Weighted clusters for the SU(3) Heisenberg model on the triangular kagome lattice with centred dodecagons, J = (1, 1, 1, 1)

SU(3) spins, each with three colours, sit on the infinite triangular kagome lattice with centred dodecagons. Its 2D cell has ten sites (A, B1 to B3, C1 to C6), and C4(−1,1) is C4 shifted by (−1,1) cells. Each cell's 30 bonds form four symmetry classes:
class 1, J₁ = 1: B1–C1, B1–C2, B1–C3, B1–C4, B2–C1, B2–C4(−1,1), B2–C5, B2–C6(−1,1), B3–C2(0,−1), B3–C3, B3–C5(0,−1), B3–C6 (making a connected net)
class 2, J₂ = 1: C1–C2, C1–C5, C2–C5, C3–C4, C3–C6, C4–C6 (making triangles)
class 3, J₃ = 1: A–B1, A–B1(−1,0), A–B2, A–B2(0,−1), A–B3, A–B3(−1,1) (spokes, making a connected net)
class 4, J₄ = 1: A–C1, A–C2(−1,0), A–C3, A–C4(−1,0), A–C5(0,−1), A–C6(−1,1) (spokes, making six-arm stars)
H = Σ J Pᵢⱼ counts each bond once. Pᵢⱼ swaps two sites' colours. Bound the ground-state energy per site, e.

Bounds are rounded outwards (lower ones down, upper ones up), and a tiny safety margin can shift even round values. Unless stated otherwise, gaps and percentages come from the printed numbers.

Let p₁, p₂, p₃, p₄ be the means of ⟨P⟩ over each class. Then e = 1.2 p₁ + 0.6 p₂ + 0.6 p₃ + 0.6 p₄. The contents of Young diagrams with at most three rows show 2p₁ + 2p₂ + p₄ ≥ −2 on a five-arm star (C1, A, B1, B2, C2, C5), 4p₁ + 2p₃ ≥ −2 on a six-arm star (B1, A, C1, C2, C3, C4, A(1,0)) and 6p₃ + 6p₄ ≥ −2 on a twelve-arm star. Multiplying by 0.3, 0.15 and 0.05 and summing gives e ≥ −1.0000.

Any state bounds e from above. These repeat a unit along the given cell vectors, perhaps with commuting or disjoint gates on top, so that interval arithmetic can evaluate them on the infinite lattice.
optimized unit | repeated by | e ≤
20 unentangled spins | (1,0) (1,−2) | 0.1944
two 10-site clusters | (1,0) (1,−2) | −0.3504
one 10-site cluster joined by two 3-site gates | (1,0) (0,1) | −0.3870

For Anderson's cluster bound, spread one cell's total couplings, 12 for p₁, 6 for p₂, 6 for p₃ and 6 for p₄, over the matching terms in a cluster, to make an operator W. Averaged over its symmetry copies, ⟨W⟩ = 10e in the ground state, so e ≥ λ/10 for its lowest eigenvalue λ. The weights can be tuned, and other terms added with weights that cancel over equivalent places, since neither changes that average. These are five of 38 clusters tried with tuned weights, each the best trade-off of bound and simplicity in its size range, except IV, picked as a weaker contrast:
I, a class-3 bond with four of its 14 neighbours: A, B1, C1, C3, C2, C4
II, a triangle with five of its seven neighbours: B1, C1, C2, C5, A, A(1,0), C3, C4
III, B1 with its six neighbours and two further sites: B1, C1, C2, A, C3, C4, A(1,0), C5, B2
IV, a class-2 triangle with its six neighbours: C1, C2, C5, B1, B2, B3(0,1), A, A(1,0), A(0,1)
V, C1 with its five neighbours and five further sites: C1, A, C2, C5, B3(0,1), B1, B2, A(1,0), A(0,1), C3(0,1), C6(0,1)

The table has certified lower bounds on e, with the number of free weights in brackets. The gap is from a row's best bound to the best trial state's energy, relative to 1.3870, that state's depth below the infinite-temperature energy 1.
cluster | sites | bonds by class | equal weights | tuned weights | added pair terms | added three-site terms | gap | seconds
I | 6 | 4+2+1+2 | −1.3279 | −1.2590 (1) | −1.2590 (2) | −1.2001 (4) | 59% | 0.3
II | 8 | 4+4+2+4 | −1.1742 | −1.1373 (4) | −0.9853 (6) | −0.9755 (14) | 42% | 1
III | 9 | 6+4+3+4 | −1.1303 | −0.9969 (13) | −0.9374 (22) | −0.9256 (63) | 39% | 3
IV | 9 | 6+3+6+3 | −1.2253 | none free | none free | none free | 60% | 0.2
V | 11 | 8+4+6+5 | −1.0504 | −0.9166 (9) | −0.8861 (16) | not run | 36% | 8
On V, tuned weights close 20% of the gap from −1.0504 and added pair terms 4.6%. The 8 sites of II beat the 9 of IV by 0.2498.

Number the sites of V from 1 to 11. Each row's terms share its weight evenly.
for | terms | equal weight | mean in a ground state of that W | tuned weight
p₁ | 1–6, 1–7 | 3 | −0.385 | 1.72
p₁ | 3–5, 4–5 | 3 | −0.136 | 5
p₁ | 3–6, 4–7 | 3 | −0.644 | 2.13
p₁ | 5–10, 5–11 | 3 | −0.676 | 3.15
p₂ | 1–3, 1–4 | 3 | 0.126 | 3.93
p₂ | 3–4 | 1.5 | −0.086 | 1.84
p₂ | 10–11 | 1.5 | −0.733 | 0.23
p₃ | 2–6, 2–7 | 2 | −0.213 | 0.62
p₃ | 5–8, 5–9 | 2 | 0.055 | 3.64
p₃ | 6–8, 7–9 | 2 | −0.477 | 1.74
p₄ | 1–2 | 1.2 | −0.811 | 0.72
p₄ | 3–8, 4–9 | 2.4 | −0.644 | 3.41
p₄ | 8–11, 9–10 | 2.4 | −0.141 | 1.87
Equal weights let p₁ be −0.676 on 5–10 but −0.136 on the equivalent 3–5. Tuning gives these two terms the weights 1.6 and 2.5, and both means become −0.296 in a mixture of the tuned W's lowest states. For the Young diagrams [5,3,3], [4,4,3], [5,4,2], [6,3,2], [7,2,2], W's lowest levels are −9.1661, −9.1660, −8.3825, −7.6505, −5.9455, and no other sector goes below the least of them. With these rounded weights, interval Cholesky factorization proves W ≥ −9.1662, so e ≥ −0.9167. The table's −0.9166 comes from a separate certificate, with the weights tuned to seven decimals.

That optimum still tells apart operators that the lattice makes equivalent. Added terms equalize the sets (a), (b) and (c) in turn, each the best of up to four tried, using five of the seven further free weights.
set | added terms | mean just before its turn | weight
(a) | P on 1–8, 1–9 | 0.469 | −1.169
(a) | P on 2–3, 2–4 | 0.556 | −0.237
(a) | P on 3–9, 4–8 | 0.668 | 0.279
(a) | P on 8–10, 9–11 | 0.741 | 1.127
(b) | P on 2–5 | 0.140 | 0.564
(b) | P on 6–9, 7–8 | −0.111 | −0.564
(c) | P on 2–8, 2–9 | 0.273 | −0.342
(c) | P on 8–9 | 0.393 | 0.342
The 13 earlier weights are now 1.356, 5.422, 1.337, 3.885, 3.424, 1.844, 0.732, 0.19, 4.696, 1.114, 0.744, 3.15, 2.106. With this rounding, W ≥ −8.9219, so e ≥ −0.8922, a gain of 0.0245. With unrounded weights, the three steps bring 59%, 32% and 9% of the gain. The table's −0.8861 comes from a separate certificate, with all 16 free weights tuned to seven decimals.

The best lower bound is the table's entry for V with added pair terms, whose certificate isn't printed. So −0.8861 ≤ e ≤ −0.3870, which is 0.5814 to 1.0805 below the unentangled state's 0.1944.
uncertified mean | optimum of cluster V | best trial state | difference × coefficient in e
p₁ | −0.2140 | −0.1198 | 0.1130
p₂ | −0.2917 | −0.5043 | −0.1276
p₃ | −0.3302 | −0.0069 | 0.1940
p₄ | −0.4269 | 0.1057 | 0.3196
The last column adds up to 0.4990, which differs from cluster V's gap of 0.4991 owing to rounding.

Retuning cluster III, without added terms, at other values of J₂ gives these bounds, beside its uncertified means:
J₂ | e ≥ | p₁ | p₂ | p₃ | p₄
0.25 | −0.8905 | −0.33 | −0.08 | −0.30 | −0.50
0.5 | −0.9133 | −0.32 | −0.21 | −0.29 | −0.49
0.75 | −0.9500 | −0.30 | −0.28 | −0.29 | −0.47
1.25 | −1.0523 | −0.26 | −0.40 | −0.32 | −0.43
1.5 | −1.1166 | −0.21 | −0.47 | −0.36 | −0.39
2 | −1.2972 | −0.005 | −0.72 | −0.57 | −0.14